A waveguide of width 4 with two bulges

x | 0 | 4 | 10 | 12 | 16 | 19 | 22 | 28 | 30 | 33
ceiling | 4 | 7 | 6 | 4 | 4 | 2 | 6 | 8 | 5 | 2
floor | 0 | 0 | −1 | 0 | 1 | 0 | 1 | 0 | −1 | −2

Two hard walls run straight between these heights, and level beyond them. Bound the eigenvalues λₙ of −∇² below the continuum.

Bounds are rounded outwards (lower ones down, upper ones up), and all levels with the potential V are rounded down. Gaps and percentages come from the printed numbers.

The continuum's edge is π²/16 = 0.6168503. A cross-section of width w costs at least V = π²/w², so the lowest level of −f″ + Vf is a lower bound. Trial states f(x) times the local transverse ground state instead see W = V + (π²(a² + ab + b²)/3 + (a − b)²/4)/w², where a and b are the floor's and ceiling's slopes. So every level of −f″ + Wf is an upper bound (Born–Huang).

x | w | a, b | Ww²
0 to 4 | 4 to 7 | 0, 3/4 | 19π²/16 + 9/64 = 11.86
4 to 10 | 7 | −1/6, −1/6 | 37π²/36 = 10.14
10 to 12 | 7 to 4 | 1/2, −1 | 5π²/4 + 9/16 = 12.90
12 to 16 | 4 to 3 | 1/4, 0 | 49π²/48 + 1/64 = 10.09
16 to 19 | 3 to 2 | −1/3, −2/3 | 34π²/27 + 1/36 = 12.46
19 to 22 | 2 to 5 | 1/3, 4/3 | 16π²/9 + 1/4 = 17.80
22 to 28 | 5 to 8 | −1/6, 1/3 | 37π²/36 + 1/16 = 10.21
28 to 30 | 8 to 6 | −1/2, −3/2 | 25π²/12 + 1/4 = 20.81
30 to 33 | 6 to 4 | −1/3, −1 | 40π²/27 + 1/9 = 14.73

At the energy edge − κ², the solution that decays on the left starts with f′/f = κ. By Sturm, a level lies lower exactly if f has a node or ends with f′/f < −κ. In unit steps, integrate with each step's least V at κ = 0.61, and with its largest W at κ = 0.56. The integration carries unrounded values.

to x | w there | least V | f′/f | largest W | f′/f
1 | 19/4 | 0.437 | 0.503 | 0.741 | 0.633
2 | 11/2 | 0.326 | 0.391 | 0.526 | 0.529
3 | 25/4 | 0.253 | 0.287 | 0.392 | 0.406
4 | 7 | 0.201 | 0.188 | 0.304 | 0.289
5 | 7 | 0.201 | 0.121 | 0.207 | 0.146
6 | 7 | 0.201 | 0.069 | 0.207 | 0.041
7 | 7 | 0.201 | 0.023 | 0.207 | −0.057
8 | 7 | 0.201 | −0.020 | 0.207 | −0.166
9 | 7 | 0.201 | −0.066 | 0.207 | −0.320
10 | 7 | 0.201 | −0.118 | 0.207 | −0.626
11 | 11/2 | 0.201 | −0.183 | 0.426 | −1.276
12 | 4 | 0.326 | −0.127 | 0.806 | node
13 | 15/4 | 0.617 | 0.231 | 0.718 | –
14 | 7/2 | 0.702 | 0.524 | 0.824 | –
15 | 13/4 | 0.806 | 0.692 | 0.955 | –
16 | 3 | 0.934 | 0.802 | 1.121 | –
17 | 8/3 | 1.097 | 0.903 | 1.752 | –
18 | 7/3 | 1.388 | 1.048 | 2.288 | –
19 | 2 | 1.813 | 1.234 | 3.114 | –
20 | 3 | 1.097 | 0.966 | 4.449 | –
21 | 4 | 0.617 | 0.697 | 1.977 | –
22 | 5 | 0.395 | 0.505 | 1.112 | –
23 | 11/2 | 0.326 | 0.392 | 0.408 | –
24 | 6 | 0.274 | 0.303 | 0.337 | –
25 | 13/2 | 0.234 | 0.224 | 0.284 | –
26 | 7 | 0.201 | 0.147 | 0.242 | –
27 | 15/2 | 0.175 | 0.066 | 0.208 | –
28 | 8 | 0.154 | −0.026 | 0.181 | –
29 | 7 | 0.154 | −0.122 | 0.425 | –
30 | 6 | 0.201 | −0.190 | 0.578 | –
31 | 16/3 | 0.274 | −0.198 | 0.518 | –
32 | 14/3 | 0.347 | −0.123 | 0.677 | –
33 | 4 | 0.453 | 0.082 | 0.921 | –

The first ends above −0.61 with no node, so no level is below 0.2447. The second has a node, so λ₁ ≤ 0.3033. These and finer steps give these levels, where with V only the first is a bound:

step | levels with V | with W
1 | 0.2562, 0.2583, 0.4135, 0.4502, 0.6063 | 0.2974, 0.3647, 0.5255
1/4 | 0.2650, 0.2707, 0.4343, 0.4759 | 0.2876, 0.3423, 0.4931, 0.61554
1/32 | 0.2672, 0.2754, 0.4411, 0.4840 | 0.2852, 0.3365, 0.4848, 0.6064

Cutting off a lead 1.5 widths down with a Robin wall of coefficient κ leaves a tail that costs at least its threshold minus κ². So λₙ is at least the smaller of that and the cut region's n-th level, which finite elements bound by Lehmann–Goerisch. The same functions, with tails that decay at the rate κ, give upper bounds. Binding is the edge minus the upper bound.

n | κ | lower | upper | binding/edge | gap/binding
1 | 0.5798 | 0.280507 | 0.280509 | 54.5% | 0.00059%
2 | 0.5442 | 0.320567 | 0.320568 | 48.0% | 0.00034%
3 | 0.3817 | 0.471117 | 0.471120 | 23.6% | 0.0021%
4 | 0.2327 | 0.562657 | 0.562660 | 8.79% | 0.0055%

Neumann cuts at x = 0 and 33 leave level 5 at or above 0.6559, so exactly four levels lie below the edge. Of the binding energies of the first four, in steps of 1/32, V gives 104%, 115%, 121% and 245%, and W gives 99%, 95%, 91% and 19%.